The transverse-field Ising model on an octagonal prism, at Γ = 1.5

With Pauli matrices on 16 sites, H = C − Γ Σ Xᵢ and C = Σ J ZᵢZⱼ over 24 bonds:
J = 1 on 1–8, 2–3, 4–5, 6–7, 9–10, 11–12, 13–14, 15–16
J = −1 on 1–2, 1–9, 2–10, 3–4, 3–11, 4–12, 5–6, 5–13, 6–14, 7–8, 7–15, 8–16, 9–16, 10–11, 12–13, 14–15
Bound the lowest energy E₀.

Bounds are rounded outwards (lower ones down, upper ones up), and the values g(b) are rounded down before they are summed. Errors come from the printed bounds.

C is least, −16, in 4 configurations, such as {1,2,5,6,10,11,14,15} down, which frustrates 1–9, 3–11, 5–13, 7–15. So −16 − 16×1.5 = −40 ≤ E₀ ≤ −24, the energy with every X = 1. Give each site half of its bonds' energy, of size at most ½Σ|J|. Xᵢ anticommutes with that, so E₀ ≥ −16×√(1.5² + 1.5²) ≥ −33.942. That ignores frustration. Sharing out only 0.9C, and bounding the rest by C's minimum, E₀ ≥ −0.1×16 − 16×√(1.5² + 1.35²) ≥ −33.889.

No off-diagonal element is positive, so E₀ ≥ min Hψ/ψ over configurations, for any ψ > 0 (Barta). Take ψ = r^(C/2) with r = 0.746. If flipping site i raises C by 2bᵢ, then Hψ/ψ = Σ g(bᵢ) with g(b) = −b/2 − 1.5×0.746ᵇ, which is at least −2.123 at b = 3, −1.619 at 1, −1.511 at −1, −2.114 at −3. The worst configuration at each value of C:
C | configurations | down spins of the worst | Hψ/ψ
−16 | 4 | {1,2,5,6,10,11,14,15} | 8g(3) + 8g(1) ≥ −29.936
−14 | 64 | {1,2,5,6,9,12,13} | 7g(3) + 8g(1) + g(−1) ≥ −29.324
−12 | 416 | {1,2,5,6,9,10,12,13} | 7g(3) + 6g(1) + 3g(−1) ≥ −29.108
−10 | 1472 | {3,4,7,8,9,12,13} | 6g(3) + 7g(1) + 2g(−1) + g(−3) ≥ −29.207
−8 | 3312 | {1,2,5,6,9,10,13,14} | 8g(3) + 8g(−1) ≥ −29.072
−6 | 5440 | {3,4,7…11} | 4g(3) + 8g(1) + 2g(−1) + 2g(−3) ≥ −28.694
−4 | 7520 | {3,4,7,8,9,10,12,13} | 4g(3) + 7g(1) + 2g(−1) + 3g(−3) ≥ −29.189
−2 | 9408 | {1,4,5,8,9,12,13} | 5g(3) + 2g(1) + 7g(−1) + 2g(−3) ≥ −28.658
0 | 10,264 | {3,4,7,8,9,10} | 2g(3) + 8g(1) + 2g(−1) + 4g(−3) ≥ −28.676
2 | 9408 | {3,4,7,8,9,10,13} | 2g(3) + 7g(1) + 2g(−1) + 5g(−3) ≥ −29.171
4 | 7520 | {1,4,5,8,9,10,12,13} | 3g(3) + 2g(1) + 7g(−1) + 4g(−3) ≥ −28.64
6 | 5440 | {1,3,4,8,9,10,13} | g(3) + 5g(1) + 5g(−1) + 5g(−3) ≥ −28.343
8 | 3312 | {3,4,7,8,9,10,13,14} | 8g(1) + 8g(−3) ≥ −29.864
10 | 1472 | {2,3,6,7,9,12,13} | 5g(1) + 4g(−1) + 7g(−3) ≥ −28.937
12 | 416 | {2,3,6,7,9,10,12,13} | 3g(1) + 6g(−1) + 7g(−3) ≥ −28.721
14 | 64 | {2,3,6,7,9,10,13} | g(1) + 8g(−1) + 7g(−3) ≥ −28.505
16 | 4 | {2,3,6,7,9,10,13,14} | 8g(−1) + 8g(−3) ≥ −29
So Barta's bound is E₀ ≥ −29.936.

The eigenvector certifies −27.73366 ≤ E₀ ≤ −27.73365. It has mean X ≈ 0.86, and weight ≈ 0.0091 on the 4 minima of C. Optimized Barta and Rayleigh bounds, with sizes counted after symmetry, and errors from that upper end relative to the 3.73365 that it gains below −24:
  log ψ ∝ C (1 parameter): −29.916 (58%) and −27.637 (2.6%)
  a weight per bond (3 parameters): −29.620 (51%) and −27.644 (2.4%)
  + ZᵢZⱼ at distance 2 (5 parameters, 0.1 s): −28.587 (23%) and −27.717 (0.45%)
  + all ZᵢZⱼ (12 parameters, 0.2 s): −28.164 (12%) and −27.7303 (0.090%)
  + any function of each bᵢ (13 parameters, 0.2 s): −27.921 (5.0%) and −27.7327 (0.025%)
Minimizing ⟨H⟩ subject only to ⟨O†O⟩ ≥ 0 needs no enumeration. It gives −28.160 (11%; 37 moments) with O spanned by 1 and single Paulis, −28.160 (11%; 79 moments) with bond ZZ too and −27.772 (1.0%; 517 moments, 1 s) with all bond strings.

The two simple lower bounds at other fields, each retuned, with wC shared out among the sites and the rest bounded by C's minimum:
Γ | w | anticommutation ≥ | r | Barta ≥ | E₀ ≤
0.25 | 0.15 | −18.99 | 0.436 | −17.04 | −16.33
1 | 0.6 | −27.93 | 0.672 | −23.81 | −21.41
3 | 1 | −53.67 | 0.8518 | −51.28 | −49.95
10 | 1 | −161.79 | 0.9514 | −161.01 | −160.59